⁶³Ga in the p3/2–f5/2–p1/2 shell model with pairing and quadrupole forces, spin 5/2

⁶³Ga is modelled as three protons and four neutrons outside an inert ⁵⁶Ni core, in the finite basis of the orbits 1p3/2, 0f5/2 and 1p1/2 at ε = 0, 0.8 and 1.1 MeV. They interact only through isovector pairing of time-reversed states, with G = 0.3 MeV (so that a J = 0 pair in one orbit gains (j + ½)G), and the force −0.05 MeV·(r₁r₂/b²)² P₂(cos θ₁₂) between distinct nucleons, for oscillator orbitals of length b. Bound E, the lowest of the 2,361 levels with spin I = 5/2.

Bounds are rounded outwards (lower ones down, upper ones up). Gaps come from the printed numbers.

Diagonal elements of the interaction V, in MeV:
p3/2–p3/2, J = 0…3: −0.80, −0.04, 0.12, −0.04
p3/2–f5/2, J = 1…4: −0.17, 0.05, 0.10, −0.07 (T = 0) and −0.15, −0.004, 0.15, −0.04 (T = 1)
p3/2–p1/2, J = 1, 2: −0.20, −0.04 (T = 0) and 0.20, 0.04 (T = 1)
f5/2–f5/2, J = 0…5: −1.13, −0.15, −0.02, 0.10, 0.12, −0.08
f5/2–p1/2, J = 2, 3: 0.03, −0.14 (T = 0) and −0.03, 0.14 (T = 1)
p1/2–p1/2, J = 0, 1: −0.30, 0
Between J = 0 pairs in p3/2, f5/2, p1/2, V ≈ [−0.80, −0.78, −0.71; −0.78, −1.13, −0.76; −0.71, −0.76, −0.30].

Average over all determinants of protons (p3/2)³, neutrons (p3/2)⁴. Pair counts times means of the unrounded V, isospin 0 then 1, are 7.5·(−0.0405) + 13.5·(−0.0325) for p3/2–p3/2. With Σε = 0, this centroid, taken without regard to spin, is −0.74.

H is the sum over 21 pairs of V + (ε₁ + ε₂)/6, whose lowest eigenvalues, with their (J, T), are at least −2.116 (0, 1), −0.335 (1, 0), −0.281 (1, 0) and −0.186 (2, 0). So E ≥ 21·(−2.116) ≥ −44.44. By Sasaki's bound one pair state holds at most (7 − 1)/2 = 3 pairs, so filling the multiplets gives E ≥ 9·(−2.116) + 9·(−0.335) + 3·(−0.281) ≥ −22.91.

Minimizing ⟨H⟩ over two-body density matrices that obey necessary conditions gives a lower bound. Coupled to good angular momentum, the matrix has 63 entries, with ⟨I²⟩ = 35/4 (which fixes the spin only on average) and ⟨T²⟩ ≥ 3/4. D, Q and G require ⟨O†O⟩ ≥ 0 for O = aa, a†a† and a†a, and T1 and T2 require ⟨O†O + OO†⟩ ≥ 0 for a†a†a† and a†a†a, in blocks labelled by the rank and isospin of O. Where a row's optimum clearly violates a block not yet imposed, one is named.
conditions | blocks, largest size | E ≥ | gap | violated eigenvalue | time
D | 10, 5 | −27.39 | 945% | G(1, 0): −1.8 | 30 ms
DQ | 20, 5 | −27.39 | 945% | G(1, 0): −1.8 | 50 ms
DG | 22, 8 | −6.33 | 119% | T2(3/2, 1/2): −0.11 | 60 ms
DQG | 32, 8 | −6.33 | 119% | T2(3/2, 1/2): −0.11 | 80 ms
+T1 | 45, 22 | −6.33 | 119% | T2(3/2, 1/2): −0.10 | 0.1 s
+T2 | 60, 66 | −4.77 | 58% | – | 0.9 s
From above, diagonalization (10,014 states, 0.5 s) gives −3.29. So −4.77 ≤ E ≤ −3.29 MeV, with the lower bound from the +T2 row, whose own certificate isn't printed. Gaps to that upper bound are shares of 2.55 MeV, the trial state's gain below the centroid.

In the trial state, the DQG certificate's squares make up its gap of 3.04 MeV (G 68%, D 32%). Of its 12 G blocks, these matter most. Listed, from unrounded values, are the lowest eigenvalue at the DQ optimum, the MeV lost if the block is dropped, its squares' value in the trial state, and the main transitions in its leading square.
block | eigenvalue | loss | value | transitions
(1, 0) | −1.82 | 1.7 | 0.23 | 40% f5/2→p3/2, 31% p1/2→p1/2, 15% p3/2→f5/2
(3, 0) | −1.33 | 0.83 | 0.40 | 100% p3/2→p3/2
(2, 0) | −1.56 | 0.51 | 0.29 | 32% f5/2→p3/2, 27% f5/2→p1/2, 26% p1/2→f5/2
(1, 1) | −0.71 | 0.39 | 0.56 | 41% f5/2→p3/2, 33% p1/2→p1/2, 13% f5/2→f5/2
(4, 0) | −0.68 | 0.28 | 0.18 | 70% f5/2→p3/2, 30% p3/2→f5/2
(5, 0) | −0.29 | 0.24 | 0.37 | 100% f5/2→f5/2
(0, 1) | −0.65 | 0.0052 | 0.04 | 47% p3/2→p3/2, 41% p1/2→p1/2, 12% f5/2→f5/2

The orbits' occupations (uncertified), and the number of pairs in the fullest J = 0 isotriplet:
optimum | p3/2 | f5/2 | p1/2 | pairs
DQ | 2.13 | 3.41 | 1.46 | 14.22
DQG | 3.23 | 2.86 | 0.90 | 3.25
+T1 | 3.22 | 2.89 | 0.89 | 3.25
+T2 | 3.92 | 2.49 | 0.59 | 2.85
diagonalization | 3.72 | 2.73 | 0.55 | 2.53

With ⟨H⟩ ≤ −3.29 added, the last rung proves that the lowest state has, on average, 1.66 to 6.09 nucleons in p3/2, 0.54 to 4.70 in f5/2 and 0.00 to 2.32 in p1/2. So p3/2 holds at least 0.91 fewer than the 7 of simple filling.